Three-index conditions on a few orbitals: HMgS, (9e, 9o)

The model geometry is linear, with these bond lengths in Å: Mg–S 2.33; Mg–H 1.69. H is the Coulomb Hamiltonian of 9 electrons in the 9 natural orbitals of a ²B₂ CASSCF/cc-pVTZ solution, with 10 inner orbitals (6 a₁, 2 b₁, 2 b₂) kept full. This finite model is defined by its integrals in double precision, and its lower bounds say nothing about the continuum.

Orbitals (C2v labels; main atomic weights; outer means beyond the valence shells):
1 (a₁): σ on S; S 3s 85%
2 (b₁): S 3pπ
3 (a₁): σ(Mg–S, Mg–H); H 1s 47%, Mg 3s 26%
4 (a₁): σ(Mg–S, Mg–H); S 3p 65%, H 1s 24%
5 (b₂): S 3pπ
6 (a₁): σ*(Mg–H); Mg 3s 47%, H 1s 26%
7 (b₁): outer S dπ
8 (a₁): outer S dσ
9 (b₂): outer S dπ

The determinant Φ with occupations |222210000⟩ and unpaired spins up lies at −597.7470 hartree. E is H's lowest doublet eigenvalue, in millihartree (mEh) from there, and −E will be called the correlation energy. On which orbitals must T1 and T2′ be imposed to mend the DQG lower bound?

Energy bounds are rounded outwards (lower ones down, upper ones up). The gaps and percentages that follow come from the printed numbers.

⟨H⟩ is linear in the one- and two-electron density matrices (the moments), so its minimum under conditions that every state obeys is a lower bound, here certified in interval arithmetic. The minimizing moments are called the optimum. With annihilators a, occupations n = a†a and their total N, ⟨B†B⟩ ≥ 0 for any linear combination B of monomials aa (D), a†a† (Q) or a†a (G). For aaa (T1) or a†aa (T2), the three-electron terms cancel in ⟨B†B + BB†⟩ ≥ 0. T2′ is ⟨B†B + CC†⟩ ≥ 0, where C is of type a†aa and B adds single annihilators to it. With S_z = S = 1/2, the sum rules are ⟨X(N↑ − 5)⟩ = ⟨X(N↓ − 4)⟩ = ⟨XS₊⟩ = 0 for X = 1 or a†a.

Full CI (2,200 ²B₂ functions) gives a state Ψ with the leading weights |222210000⟩ 0.949, |220212000⟩ 0.0069, |221112000⟩ 0.0047, |212110110⟩ 0.0039, |122120001⟩ 0.0032, |221111010⟩ 0.0030 and occupations 1.990, 1.984, 1.968, 1.962, 1.000, 0.036, 0.021, 0.021, 0.017. Another doublet lies only about 10 mEh higher, so an optimum may resemble a mixture of states more than Ψ. Ψ proves E ≤ −67.366 and is numerically exact, so a lower bound's gap to that is its own slack. DQG gives E ≥ −78.66 in 1.3 s, a gap of 11.294 mEh, or 17% of the correlation energy.

Restricted to k orbitals, T1 and T2′ are matrices with one row for each operator, or C(2k,3) + 2k C(2k,2) + 2k rows. The DQG optimum, with (uncertified) occupations 1.984, 1.795, 1.964, 1.942, 1.199, 0.042, 0.027, 0.026, 0.022, violates them by over 10⁻⁵ on 5 of the 36 pairs, 48 of the 84 triples and 116 of the 126 quadruples of orbitals. An eigenvalue is the least value of a condition's mean square over B with coefficients of norm 1. Each line below adds the conditions on one of the most violated sets to DQG, or on all sets of a size at once, as separate matrices.
orbitals | rows | lowest eigenvalue | E ≥ | DQG gap closed
{2,7} | 32 | −0.0029 | −78.59 | 0.6%
{1,5} | 32 | −0.0011 | −78.65 | 0.1%
{2,4,7} | 116 | −0.0035 | −78.58 | 0.7%
{2,7,9} | 116 | −0.0034 | −78.31 | 3.1%
{1,2,7} | 116 | −0.0032 | −78.57 | 0.8%
{2,5,7,9} | 288 | −0.0054 | −77.44 | 11%
{1,3,4,6} | 288 | −0.0053 | −78.50 | 1.4%
{3,4,6,8} | 288 | −0.0044 | −78.41 | 2.2%
{2,3,4,7} | 288 | −0.0043 | −78.46 | 1.8%
all pairs | 1152 | – | −78.58 | 0.7%

Now grow the best of those quadruples, 2, 5 [S 3pπ] and 7, 9 [outer S dπ], by adding each time the orbital that exposes the lowest eigenvalue. The DQG optimum violates T1 on the set. For B = a₇↑a₂↓a₂↑ (braces are anticommutators), {B†, B} = n₂↑n₂↓n₇↑ + (1−n₂↑)(1−n₂↓)(1−n₇↑) = 1 − n₂↑ − n₂↓ − n₇↑ + n₂↑n₂↓ + n₂↑n₇↑ + n₂↓n₇↑ has the mean 0.003 in Ψ, but −0.003 in that optimum.
The DQG optimum violates T2′ on the set. For B = a†₅↓a₇↑a₂↑, {B†, B} = n₂↑(1−n₅↓)n₇↑ + (1−n₂↑)n₅↓(1−n₇↑) = n₅↓ − n₂↑n₅↓ + n₂↑n₇↑ − n₅↓n₇↑ has the mean 0.003 in Ψ, but −0.002 in that optimum. With 288 rows on {2,5,7,9} (1.5 s), E ≥ −77.44: 11% of the DQG gap is closed.

Adding orbital 1, 3, 4, 6 or 8 would expose an eigenvalue of −0.0041, −0.0035, −0.00091, −0.00077 or −0.0018, so 1 [σ on S] is next. The previous optimum violates T1 on the enlarged set. For B = a₉↑a₇↑a₁↓, {B†, B} = n₁↓n₇↑n₉↑ + (1−n₁↓)(1−n₇↑)(1−n₉↑) = 1 − n₁↓ − n₇↑ − n₉↑ + n₁↓n₇↑ + n₁↓n₉↑ + n₇↑n₉↑ has the mean 0.0041 in Ψ, but −0.0013 in that optimum.
The previous optimum violates T2′ on the enlarged set. Take B₁ = a†₉↑a₂↓a₁↑ and B₂ = a†₅↑a₇↓a₁↑.
rounded mean of | Ψ | optimum
{B₁†, B₁} = n₁↑n₂↓(1−n₉↑) + (1−n₁↑)(1−n₂↓)n₉↑ = n₉↑ + n₁↑n₂↓ − n₁↑n₉↑ − n₂↓n₉↑ | 0.9792 | 0.8098
{B₂†, B₂} = n₁↑(1−n₅↑)n₇↓ + (1−n₁↑)n₅↑(1−n₇↓) | 0.0036 | 0.0007
{B₁†, B₂} = −[n₁↑ + (1−n₁↑)]a†₂↓a†₅↑a₉↑a₇↓ = −a†₂↓a†₅↑a₉↑a₇↓ | −0.0368 | −0.0423
In the last column the cross term's size exceeds the Cauchy–Schwarz limit √(0.8098×0.0007) = 0.0238. For B = B₁ + 13B₂, ⟨B†B + BB†⟩ = 0.8098 + 169×0.0007 − 26×0.0423 = −0.1717, against 0.6308 in Ψ. With 580 rows on {1,2,5,7,9} (1.6 s), E ≥ −77.12: 14% of the DQG gap is closed.

Adding orbital 3, 4, 6 or 8 would expose an eigenvalue of −0.0037, −0.0048, −0.0023 or −0.0026, so 4 [σ(Mg–S, Mg–H)] is next. The previous optimum violates T1 on the enlarged set. Take B₁ = a₅↓a₄↓a₁↓ and B₂ = a₇↓a₅↓a₂↓.
rounded mean of | Ψ | optimum
{B₁†, B₁} = n₁↓n₄↓n₅↓ + (1−n₁↓)(1−n₄↓)(1−n₅↓) = 1 − n₁↓ − n₄↓ − n₅↓ + n₁↓n₄↓ + n₁↓n₅↓ + n₄↓n₅↓ | 0.0005 | 0.1577
{B₂†, B₂} = n₂↓n₅↓n₇↓ + (1−n₂↓)(1−n₅↓)(1−n₇↓) | 0.0004 | 0.0000
{B₁†, B₂} = −[n₅↓ + (1−n₅↓)]a†₁↓a†₄↓a₇↓a₂↓ = −a†₁↓a†₄↓a₇↓a₂↓ | 0.0000 | −0.0108
In the last column B₂ has a mean square of about zero, which by Cauchy–Schwarz leaves no room for such a cross term. For B = B₁ + 9B₂, ⟨B†B + BB†⟩ = 0.1577 + 81×0.0000 − 18×0.0108 = −0.0367, against 0.0329 in Ψ.
The previous optimum violates T2′ on the enlarged set. Take B₁ = a†₉↓a₅↑a₁↑, B₂ = a†₅↓a₅↑a₄↑ and B₃ = a†₁↓a₉↑a₅↑.
rounded mean of | Ψ | optimum
{B₁†, B₁} = n₁↑n₅↑(1−n₉↓) + (1−n₁↑)(1−n₅↑)n₉↓ = n₉↓ + n₁↑n₅↑ − n₁↑n₉↓ − n₅↑n₉↓ | 0.9866 | 0.9834
{B₂†, B₂} = n₄↑n₅↑(1−n₅↓) + (1−n₄↑)(1−n₅↑)n₅↓ | 0.9718 | 0.8005
{B₃†, B₃} = (1−n₁↓)n₅↑n₉↑ + n₁↓(1−n₅↑)(1−n₉↑) | 0.0039 | 0.0032
{B₁†, B₂} = −[n₅↑ + (1−n₅↑)]a†₁↑a†₅↓a₉↓a₄↑ = −a†₁↑a†₅↓a₉↓a₄↑ | 0.0009 | 0.0033
{B₁†, B₃} = [n₅↑ + (1−n₅↑)]a†₁↑a†₁↓a₉↓a₉↑ = a†₁↑a†₁↓a₉↓a₉↑ | −0.0206 | −0.0346
{B₂†, B₃} = [n₅↑ + (1−n₅↑)]a†₁↓a†₄↑a₉↑a₅↓ = a†₁↓a†₄↑a₉↑a₅↓ | −0.0458 | −0.0499
For B = B₁ + B₂ + 18B₃, the last column gives ⟨B†B + BB†⟩ = 0.9834 + 0.8005 + 324×0.0032 + 2×0.0033 − 36×0.0346 − 36×0.0499 = −0.2147, against 0.8334 in Ψ. With 1,024 rows on {1,2,4,5,7,9} (2.3 s), E ≥ −76.44: 20% of the DQG gap is closed.

Adding orbital 3, 6 or 8 would expose an eigenvalue of −0.0084, −0.0036 or −0.0044, so 3 [σ(Mg–S, Mg–H)] is next. With 1,652 rows on {1,2,3,4,5,7,9} (3.6 s), E ≥ −74.36: 38% of the DQG gap is closed.

Adding orbital 6 or 8 would expose an eigenvalue of −0.0057 or −0.0057, so 8 [outer S dσ] is next. With 2,496 rows on {1,2,3,4,5,7,8,9} (7.9 s), E ≥ −71.40: 64% of the DQG gap is closed.

Orbital 6 [σ*(Mg–H)] comes last. With 3,588 rows on {1,2,3,4,5,6,7,8,9} (22 s), E ≥ −67.568: 98% of the DQG gap is closed, and 0.202 mEh (0.30% of the correlation energy) is left.

So 8 of the 9 orbitals, with 70% of the rows, bring 65% of what all 9 gain.